Effective mass along ∇x from the ground state's density, in an oblique lattice with plane group p2

In the infinite continuum, H = −∇² + (∇²√ρ)/√ρ has ground state √ρ, where

ρ = 1 + 0.4 C₁ + 0.4 C₂
C₁ = cos y
C₂ = cos(x − y)

The coordinates are the phases of the reciprocal basis vectors, in which ∇² = ∂x² + 0.5∂x∂y + 1.5∂y². For small k along ∇x the lowest band is φ|k|². Bound φ = m/m*, which is also a mean-field condensate's superfluid fraction at this density.

Bounds are rounded outwards (lower ones down, upper ones up). Percentages come from the printed numbers.

For periodic u, the state √ρ exp(iκ(x + u)) has energy κ²J, where J = ⟨ρ|∇(x + u)|²⟩ is a mean over the cell. The best u is exact to order κ², so φ = min J. Term by term, 0.2 ≤ ρ ≤ 1.8, so φ ≥ 0.2. By Cauchy–Schwarz, any conserved current also gives a lower bound. A uniform one gives φ ≥ 1/⟨1/ρ⟩ ≥ 0.78. At fixed x, ρ averages to 1, so no u(x) improves on φ ≤ 1.

Any u has a residual r = ∇·ρ∇(x + u), and correcting it would lower J by exactly ⟨r (−∇·ρ∇)⁻¹ r⟩. Replacing ρ there by its extremes puts the minimum between J − R/0.2 and J − R/1.8, where R = ⟨r (−∇²)⁻¹ r⟩. These six waves are needed, with −∇²f = tf:

wave | t | mean square
f₁ = sin y | 1.5 | 1/2
f₂ = sin(x − y) | 2 | 1/2
f₃ = sin x | 1 | 1/2
f₄ = sin(x − 2y) | 6 | 1/2
f₅ = sin 2y | 6 | 1/2
f₆ = sin(2x − 2y) | 8 | 1/2

∇x·∇C₁ = −0.25 f₁ and ∇x·∇C₂ = −0.75 f₂. So u = 0 has r = −0.1 f₁ − 0.3 f₂ and R = 0.1²×(1/2)/1.5 + 0.3²×(1/2)/2 ≈ 0.02583, giving 0.870 ≤ φ ≤ 0.986. Next vary u in f₁ and f₂.

−∇·(C₁∇f₁) = (3/2) f₅
−∇·(C₂∇f₁) = (1/8) f₃ − (11/8) f₄
−∇·(C₁∇f₂) = (3/8) f₃ + (13/8) f₄
−∇·(C₂∇f₂) = 2 f₆

With coefficients c₁ and c₂, J = 1 + 0.1 c₁ + 0.3 c₂ + 0.75 c₁² + c₂². Near its minimum, u = −0.07 f₁ − 0.15 f₂ has J ≈ 0.97418 and
r = 0.005 f₁ + 0.026 f₃ + 0.059 f₄ + 0.042 f₅ + 0.12 f₆.
Then R ≈ 0.001683 (its largest parts being 53% from f₆, 20% from f₃ and 17% from f₄), so 0.9657 ≤ φ ≤ 0.9733. The best u has the symmetry of ∇x·∇ρ, and all such waves up to a cutoff give:

symmetrized waves in u | J ≤ | φ ≥ | φ ≤ | width/(1 − φ) | time
3 with t ≤ 2 | 0.9739 | 0.9668 | 0.9731 | 22% | 0.9 ms
8 with t ≤ 6 | 0.9734 | 0.9681 | 0.9728 | 17% | 0.7 ms
18 with t ≤ 13.5 | 0.97222 | 0.97135 | 0.97212 | 2.7% | 22 ms
40 with t ≤ 31 | 0.971985 | 0.971938 | 0.971980 | 0.15% | 1 ms
88 with t ≤ 69 | 0.9719703 | 0.9719688 | 0.9719701 | 0.0046% | 5 ms
194 with t ≤ 146 | 0.97196980 | 0.97196978 | 0.97196980 | 7.1×10⁻⁵% | 15 ms

So 1.02883855 ≤ m*/m ≤ 1.02883858. Second order in ρ − 1 gives 1 − 0.02583, which is provably too high, by about 7.8% of 1 − φ. Along ∇y, φ lies in [0.8601, 0.8602], so that direction is heavier.

Changing the modulation gives:

ρ | second order | certified φ
1 + 0.2 C₁ + 0.2 C₂ | 0.9935 | [0.9934, 0.9935]
1 + 0.4 C₂ | 0.9775 | [0.9765, 0.9766]
1 + 0.4 C₁ | 0.9967 | [0.9965, 0.9966]